Free energy of the Blume–Capel model on a two-dimensional net with coordination 5, 6 and 7

The infinite net has sites A, B and C in each cell (x,y). The bonds are A–A(1,0), A–B, A–C, A–C(−1,0), A–C(0,−1), B–B(1,0), B–C, B–C(−1,0), C–C(1,0) and their translates, where a bare letter means cell 0. Each site has a spin σ = +1, 0 or −1. The Boltzmann weight has a factor (7/8)^(σᵢσⱼ) for each bond and 6^(σᵢ²) for each site. Z sums these weights on a box of N sites with free boundaries. Bound p = lim (ln Z)/N, which is −βf per site.

Bounds are rounded outwards (lower ones down, upper ones up). Gaps and percentages come from the printed numbers.

Give the states +, 0, − independent probabilities (6/13, 1/13, 6/13) on every site. By Gibbs–Bogoliubov, p is at least any state's entropy plus its mean log weight, here 0.9110 + (12/13) ln 6, so p ≥ 2.5649.

Order the sites by y, then x, then letter, and write the weight as a product of one factor W per site, which depends on that site and on a few earlier ones, its shield. Summing over the last site turns its W into a number R(shield), and so on backwards, so each site multiplies Z by between min R and max R. Moving a positive factor from some sites in one W to their translates in another leaves p unchanged, and can make R more even. Each site is numbered 0, and its shield 1, 2, … is the first k of its list.
A: C(−1,0), A(−1,0), C(0,−1), C(1,−1), B(−1,0), C(2,−1), C(3,−1)
B: A, C(−1,0), B(−1,0), C(1,−1), C(2,−1), C(3,−1), C(4,−1)
C: B, A, C(−1,0), C(1,−1), C(2,−1), C(3,−1), C(−2,0)
Shield states are listed up to reversing all spins.

With nothing moved, only the sites that interact with site 0 matter.
A: W = (7/8)^(σ₀σ₁ + σ₀σ₂ + σ₀σ₃) · 6^(σ₀²), so R(+++) = 4.02 + 1 + 8.96 = 13.98, R(++0) = R(+0+) = R(0++) = 4.59 + 1 + 7.84 = 13.43, R(+0−) = R(+−0) = R(0+−) = R(000) = 2×6.00 + 1 = 13.00, and otherwise R = 13.11.
B: W = (7/8)^(σ₀σ₁ + σ₀σ₂ + σ₀σ₃) · 6^(σ₀²), so R(+++) = 4.02 + 1 + 8.96 = 13.98, R(++0) = R(+0+) = R(0++) = 4.59 + 1 + 7.84 = 13.43, R(+0−) = R(+−0) = R(0+−) = R(000) = 2×6.00 + 1 = 13.00, and otherwise R = 13.11.
C: W = (7/8)^(σ₀σ₁ + σ₀σ₂ + σ₀σ₃) · 6^(σ₀²), so R(+++) = 4.02 + 1 + 8.96 = 13.98, R(++0) = R(+0+) = R(0++) = 4.59 + 1 + 7.84 = 13.43, R(+0−) = R(+−0) = R(0+−) = R(000) = 2×6.00 + 1 = 13.00, and otherwise R = 13.11.
Hence, rounding outwards, 13.00 × 13.00 × 13.00 ≤ e^(3p) ≤ 13.98 × 13.98 × 13.98, and 2.564 ≤ p ≤ 2.638.

At k = 3, move factors from 1,2 of B to 0,1 of A; 2,3 of B to 0,1 of C; 2,3 of C to 0,1 of A; 1,2 of C to 0,1 of B and 1,3 of C to 0,2 of B.
A: W = (7/8)^(σ₀σ₁ + σ₀σ₂ + σ₀σ₃) · 6^(σ₀²) · (55/54)^(σ₀σ₁) · (54/53)^(σ₀σ₁), so R(+++) = 4.17 + 1 + 8.63 = 13.80, R(++0) = R(+0+) = 13.32, R(++−) = R(+00) = R(+−+) = 13.06, R(+0−) = R(+−0) = 13.01, R(+−−) = 13.17, R(0++) = 13.43, R(0+0) = R(00+) = 13.11, R(0+−) = R(000) = 2×6.00 + 1 = 13.00.
B: W = (7/8)^(σ₀σ₁ + σ₀σ₂ + σ₀σ₃) · 6^(σ₀²) · (54/55)^(σ₁σ₂) · (75/76)^(σ₂σ₃) · (59/58)^(σ₀σ₁ + σ₀σ₂), so R(+++) = 13.38, R(++0) = 13.08, R(++−) = 5.405 + 0.995 + 6.593 ≈ 12.99, R(+0+) = 13.38, R(+00) = R(0+0) = 13.08, R(+0−) = 13.00, R(+−+) = 5.42 + 1.03 + 7.08 = 13.53, R(+−0) = 13.24, R(+−−) = 13.17, R(0++) = 13.20, R(0+−) = 13.18, R(00+) = 13.11, R(000) = 13.00.
C: W = (7/8)^(σ₀σ₁ + σ₀σ₂ + σ₀σ₃) · 6^(σ₀²) · (76/75)^(σ₀σ₁) · (53/54)^(σ₂σ₃) · (58/59)^(σ₁σ₂ + σ₁σ₃), so R(+++) = 13.20, R(++0) = R(+0+) = 13.16, R(++−) = R(+−+) = 13.33, R(+00) = 13.09, R(+0−) = R(+−0) = 13.23, R(+−−) = 7.0571 + 1.0156 + 5.2618 ≈ 13.33, R(0++) = 13.18, R(0+0) = R(00+) = 13.11, R(0+−) = 13.25, R(000) = 2×6.00 + 1 = 13.00.
Hence, rounding outwards, 13.00 × 12.99 × 13.00 ≤ e^(3p) ≤ 13.81 × 13.53 × 13.34, and 2.564 ≤ p ≤ 2.608.

At k = 4, move factors from 2,3 of A to 0,4 of A; 1,2 of A to 0,2 of C; 1,2 of B to 0,1 of A; 2,3 of B to 0,1 of C; 2,3 of C to 0,1 of A; 1,2 of C to 0,1 of B and 1,3 of C to 0,2 of B.
A: W = (7/8)^(σ₀σ₁ + σ₀σ₂ + σ₀σ₃) · 6^(σ₀²) · (72/71)^(σ₀σ₄ − σ₂σ₃) · (56/57)^(σ₁σ₂) · (60/59)^(σ₀σ₁) · (68/67)^(σ₀σ₁). The 41 sums run from R(++−+) = 5.47 + 1.00 + 6.53 = 13.00 to R(+−+−) = 5.52 + 1.03 + 6.95 = 13.50.
B: W = (7/8)^(σ₀σ₁ + σ₀σ₂ + σ₀σ₃) · 6^(σ₀²) · (59/60)^(σ₁σ₂) · (85/86)^(σ₂σ₃) · (74/73)^(σ₀σ₁) · (65/64)^(σ₀σ₂). The 41 sums run from R(++−+) = 5.38 + 0.99 + 6.63 = 13.00 to R(+−++) = 5.39 + 1.03 + 7.07 = 13.49.
C: W = (7/8)^(σ₀σ₁ + σ₀σ₂ + σ₀σ₃) · 6^(σ₀²) · (57/56)^(σ₀σ₂) · (86/85)^(σ₀σ₁) · (67/68)^(σ₂σ₃) · (73/74)^(σ₁σ₂) · (64/65)^(σ₁σ₃). The 41 sums run from R(000+) = 2×6.00 + 1 = 13.00 to R(+−++) = 5.29 + 1.01 + 6.99 = 13.29.
Hence, rounding outwards, 12.99 × 12.99 × 13.00 ≤ e^(3p) ≤ 13.51 × 13.49 × 13.29, and 2.564 ≤ p ≤ 2.598.

Next, arbitrary moved factors are optimized for each side separately, the lower one by a local search. The upper bound is then the Markov entropy decomposition, which replaces the entropy per site by that of a site given its shield. Gaps are relative to Δ = p − 2.2931, the gain over uniformly random states, which is 0.292 at the midpoint of the best bounds.
k | shield states | p ≥ | p ≤ | gap/Δ | time
3 | 42 | 2.575 | 2.595 | 6.8% | 0.2 s
4 | 123 | 2.579 | 2.590 | 3.8% | 0.3 s
5 | 366 | 2.5843 | 2.5854 | 0.38% | 0.5 s
6 | 1,095 | 2.58476 | 2.58491 | 0.051% | 3 s
7 | 3,282 | 2.584814 | 2.584855 | 0.014% | 19 s

Adding B(−1,0) for A, C(2,−1) for B and C(2,−1) for C at k = 5 divides the gap by 10, while adding C(1,−1) for A, C(1,−1) for B and C(1,−1) for C at k = 4 removes 45% of it. The Bethe approximation, 2.5878, lies 1.0% of Δ above the best upper bound. At k = 5, the upper bound is 2.638 with nothing moved, 2.6323 with one-site factors and 2.5854 with pairs, as with all factors.

The local distribution that attains the k = 7 upper bound has, uncertified, ⟨σᵢσⱼ⟩ = −0.094 and ⟨σᵢ²⟩ = 0.926, against 0 and 0.923 in the product state. With the weight 6^(σᵢ²) changed to w^(σᵢ²), w = 100/17 gives p ≤ 2.566533 and w = 153/25 gives p ≤ 2.603204. As p is convex in ln w, with slope ⟨σᵢ²⟩, chords to p ≥ 2.584814 prove 0.9231 ≤ ⟨σᵢ²⟩ ≤ 0.9287, averaged over sites.